The hyperfine ground state of an organic triplet with 18 nuclei

A spin 1, S₁, has H = Σ A S₁·I (model values, MHz) with 2 × ¹H (I = 1/2, A = 60), 1 × ¹H (I = 1/2, A = 30), 2 × ¹H (I = 1/2, A = 12), 2 × ¹H (I = 1/2, A = 10), 4 × ¹³C (I = 1/2, A = 8), 2 × ¹H (I = 1/2, A = 4), 4 × ¹H (I = 1/2, A = 2) and 1 × ¹H (I = 1/2, A = −15). Bound the lowest energy E₀.

Bounds are rounded outwards (lower ones down, upper ones up), term by term in the sums for δ. Errors come from the printed bounds.

E₀ is at least the sum of the minima of H's parts, and for spins a ≤ b a dot product lies between −a(b+1) and ab. Nucleus by nucleus, E₀ ≥ −2×60×(1/2)×(1 + 1) − 30×(1/2)×(1 + 1) − 2×12×(1/2)×(1 + 1) − 2×10×(1/2)×(1 + 1) − 4×8×(1/2)×(1 + 1) − 2×4×(1/2)×(1 + 1) − 4×2×(1/2)×(1 + 1) − 15×1×(1/2) = −249.5.

Call the groups' total spins S₂ to S₉. A star of bonds has no sign problem, so by Perron–Frobenius the ground state has each at its largest size, K = 2×1/2 = 1 for S₂, 1/2 for S₃, 2×1/2 = 1 for S₄, 2×1/2 = 1 for S₅, 4×1/2 = 2 for S₆, 2×1/2 = 1 for S₇, 4×1/2 = 2 for S₈ and 1/2 for S₉. Lieb–Mattis gives its total spin, S = |1 + 1/2 + 1 + 1 + 2 + 1 + 2 − 1/2 − 1| = 7. The collinear state gives E₀ ≤ −1×(60×1 + 30×1/2 + 12×1 + 10×1 + 8×2 + 4×1 + 2×2 + 15×1/2) = −128.5, and group by group E₀ ≥ −60×1×(1 + 1) − 30×(1/2)×(1 + 1) − 12×1×(1 + 1) − 10×1×(1 + 1) − 8×1×(2 + 1) − 4×1×(1 + 1) − 2×1×(2 + 1) − 15×1×(1/2) = −239.5.

Slice the couplings into nested layers, each with one coupling to a sum of spins S(…):
  30 S₁·S₂ ≥ −30×1×(1 + 1) = −60
  18 S₁·S(2,3) ≥ −18×1×(3/2 + 1) = −45
  2 S₁·S(2,3,4) ≥ −2×1×(5/2 + 1) = −7
  2 S₁·S(2,3,4,5) ≥ −2×1×(7/2 + 1) = −9
  4 S₁·S(2…6) ≥ −4×1×(11/2 + 1) = −26
  2 S₁·S(2…7) ≥ −2×1×(13/2 + 1) = −15
  2 S₁·S(2…8) ≥ −2×1×(17/2 + 1) = −19
  −15 S₁·S₉ ≥ −15×1×(1/2) = −7.5
So E₀ ≥ −188.5.

The negative couplings give at least −7.5, and the positive ones can be treated better. Split S₁ into 2 spins 1/2, and minimize each alone. For spin 1/2 and A > 0 the ground state has every group up and the central spin down, mixed with single flip-flops. Its energy is −ΣAK/2 − δ, where the secular equation reads δ = Σ A²K/(2ΣAK + 2δ − A). Here 2ΣAK = 242 and A²K = 60²×1 = 3600, 30²×1/2 = 450, 12²×1 = 144, 10²×1 = 100, 8²×2 = 128, 4²×1 = 16, 2²×2 = 8. The right side falls with δ, so upper and lower bounds alternate, starting from half the largest A:
  δ ≤ 30 gives δ ≥ 3600/242 + 450/272 + 144/290 + 100/292 + 128/294 + 16/298 + 8/300 ≥ 14.87 + 1.65 + 0.49 + 0.34 + 0.43 + 0.05 + 0.02 = 17.85
  δ ≥ 17.85 gives δ ≤ 3600/217.7 + 450/247.7 + 144/265.7 + 100/267.7 + 128/269.7 + 16/273.7 + 8/275.7 ≤ 16.54 + 1.82 + 0.55 + 0.38 + 0.48 + 0.06 + 0.03 = 19.86
  δ ≤ 19.86 gives δ ≥ 3600/221.72 + 450/251.72 + 144/269.72 + 100/271.72 + 128/273.72 + 16/277.72 + 8/279.72 ≥ 16.236 + 1.787 + 0.533 + 0.368 + 0.467 + 0.057 + 0.028 = 19.476
  δ ≥ 19.476 gives δ ≤ 3600/220.952 + 450/250.952 + 144/268.952 + 100/270.952 + 128/272.952 + 16/276.952 + 8/278.952 ≤ 16.294 + 1.794 + 0.536 + 0.37 + 0.469 + 0.058 + 0.029 = 19.55
So E₀ ≥ −7.5 − 2×(242/4 + 19.55) = −167.6.

From above, couple spins of sizes a and b to c (a ⊗ b → c), step by step. In a coupled state Sᵢ acts as gᵢS(X) (projection theorem), with g = 1 at first. Joining X to Y adds the energy G times the product S(X)·S(Y), where G = Σ A gᵢgⱼ over the bonds between them:
  Align S(3,4,5) to 5/2: g = 1/5 for spin 1/2 and 2/5 for spin 1.
  Align S(6,7,8) to 5: g = 1/5 for spin 1 and 2/5 for spin 2.
  S(3,4,5) with S₉, 5/2 ⊗ 1/2 → 2: product (6 − 8.75 − 0.75)/2 = −1.75, G = 0, energy 0; g scales by (8.75 − 1.75)/6 = 7/6 and −1/6.
  S₂ with S(3,4,5,9), 1 ⊗ 2 → 3: product (12 − 2 − 6)/2 = 2, G = 0, energy 0; g scales by (2 + 2)/12 = 1/3 and 2/3.
  S₁ with S(2,3,4,5,9), 1 ⊗ 3 → 2: product (6 − 2 − 12)/2 = −4, G = 60×(1/3) + 30×(7/45) + 12×(14/45) + 10×(14/45) − 15×(−1/9) = 1493/45, energy −5972/45; g scales by (2 − 4)/6 = −1/3 and 4/3.
  S(1…5,9) with S(6,7,8), 2 ⊗ 5 → 7: product (56 − 6 − 30)/2 = 10, G = 8×(−1/3)×(2/5) + 4×(−1/3)×(1/5) + 2×(−1/3)×(2/5) = −1.6, energy −16.
So E₀ ≤ −5972/45 − 16 = −6692/45, with S = 7.

Diagonalizing 142 states certifies −163.50 ≤ E₀ ≤ −163.49 MHz. Measured from the upper end, and relative to the 34.99 that it gains below the collinear state, the errors are 246% for nuclei, 217% for groups, 71% for layers, 12% for δ and 42% for the coupled state. At total Sᶻ = 7, ⟨Sᶻ⟩ ≈ −0.701 for S₁, 0.754 for S₂, 0.451 for S₃, 0.973 for S₄, 0.979 for S₅, 1.971 for S₆, 0.995 for S₇, 1.997 for S₈ and −0.419 for S₉.